24 + 8 unequal charges on the sphere S³ with the Riesz repulsion 1/r²

32 classical particles lie on the unit sphere in ℝ⁴: 24 of kind A with charge q = 1 and 8 of kind B with charge q = 4. A pair at chord distance r has the energy qq′ times 1/r². Enclose the lowest total energy E₀.

Bounds are rounded outwards (lower ones down, upper ones up). Unless stated otherwise, gaps come from the printed bounds.

With t = x·y = 1 − r²/2, two unit charges have f(t) = 1/(2 − 2t). The zonal polynomials of S³ are P₁ = t, P₂ = (4t² − 1)/3, P₃ = 2t³ − t, P₄ = (16t⁴ − 12t² + 1)/5, … By the addition theorem, Σ_ij z_i z_j P_k(t_ij) ≥ 0 for any weights z.

First take z = q. Then any h = Σ c_k P_k ≤ f with c₁, c₂, … ≥ 0 gives E₀ ≥ [3136c₀ − 152h(1)]/2, as Σq = 56 and Σq² = 152. That is the Delsarte–Yudin problem for M = 392/19 ≈ 20.632 equal particles. If their low multipoles vanished, a particle's partners would have Σ t^j = M⟨t^j⟩ − 1, with the uniform average ⟨t^j⟩, that is −1, 4.1579, −1, 1.5789, −1, 0.6118, … The best h of degree m touches f at the nodes t of their Gauss or Radau rule, with weights w, and proves 76 Σ w f. The table uses the unrounded t and w.
m | t (w) | f(t) | lower bound
1 | −0.051 (19.63) | 0.4758 | 709
2 | −1 (3.7), 0.169 (15.93) | 0.2500, 0.6020 | 799
3 | −5/9 (8.85), 4/11 (10.78) | 0.3214, 0.7857 | 859.8
4 | −1 (1.06), −2/5 (9.4), 5/12 (9.17) | 0.2500, 0.3571, 0.8571 | 872.7
5 | −0.946 (1.38), −0.379 (9.21), 0.420 (9.04) | 0.2569, 0.3625, 0.8627 | 873.3

A single h touches f at the same t for all pairs, whatever their charges. Instead give pairs of the kinds a and b their own h_ab = c_ab + Σ G_k[a, b] P_k ≤ f. If the matrices G_k are positive semidefinite, each multipole term T_k = ½ Σ_ij q_i q_j G_k[a_i, a_j] P_k(t_ij) is nonnegative, and E is a constant plus Σ_pairs qq′(f − h_ab) + Σ T_k. A certificate of degree 4, checked in interval arithmetic, is
h_AA = 0.70799 + 0.989 P₁ + 0.8931 P₂ + 0.6538 P₃ + 0.2917 P₄
h_AB = 0.68886 + 0.856 P₁ + 0.676 P₂ + 0.3846 P₃ + 0.1257 P₄
h_BB = 0.65656 + 0.7409 P₁ + 0.5117 P₂ + 0.2316 P₃ + 0.0542 P₄
The G_k pass an exact positivity test, with determinants 1.4×10⁻⁵, 2.3×10⁻⁵, 0.0035, 9.7×10⁻⁶. The constant is qq′c_ab for each pair, less ½q² Σ_k G_k[a, a] for each particle:
E₀ ≥ 276 × 0.70799 + 768 × 0.68886 + 448 × 0.65656 − 12 × 2.8276 − 64 × 1.5384 = 886.1998.

Semidefinite programs give the best certificates. The middle columns are the dual optimum's nearest shell with at least 0.05 partners, as t (partners), and are uncertified.
degree | A around A | A around B | B around B | lower bound | seconds
1 | 0.011 (23) | −0.044 (24) | −0.101 (7) | 710 | 0.08
2 | 0.264 (17.41) | 0.18 (20.34) | 0.087 (5.52) | 801.9 | 0.1
4 | 0.603 (8.78) | 0.432 (11.3) | 0.236 (4.11) | 886.2 | 0.2
5 | 0.667 (6.41) | 0.454 (10.96) | 0.223 (4.13) | 894.73 | 0.2
7 | 0.67 (5.07) | 0.492 (10.8) | 0.263 (2.82) | 898.71 | 0.3
12 | 0.669 (5.04) | 0.492 (10.86) | 0.266 (2.72) | 898.75 | 0.7
20 | 0.669 (5.03) | 0.492 (10.85) | 0.265 (2.74) | 898.75 | 1.2

The best of 800 numerical descents has its nearest pairs in these ranges (up to four in a row).
pairs | t (partners) | energy of all such pairs
A around A | 0.76 to 0.47 (5.92), 0.31 to −0.59 (13.75), −0.65 to −0.96 (3.33) | 192.90
A around B | 0.56 to 0.31 (9.38), 0.14 (0.25), 0.07 to 0.06 (0.5), −0.01 to −0.54 (10) | 481.48
B around B | 0.32 to 0.21 (3.25), 0.14 (0.25), −0.2 (0.25), −0.28 (0.5) | 226.50
So 898.75 ≤ E₀ ≤ 900.88. Relative to the correlation energy (the 591.1 saved over random positions), the gap is 4.7% with a single h of degree 5, and with matrices 32% at degree 1, 17% at 2, 2.5% at 4, 1.0% at 5, 0.37% at 7, 0.36% at 12 and 0.36% at 20.

From unrounded values, the last gap comes from f − h on AB pairs (27%), f − h on AA pairs (23%), T₇ (11%), T₅ (8%) and other terms, each no larger (31% in all). In the degree-20 certificate, the top eigenvectors of G₁, G₂, …, times the charges, weight a B 3.27, 2.71, 2.03, 1.25, 0.37, −0.63, −1.71 times as much as an A, against the charge ratio 4.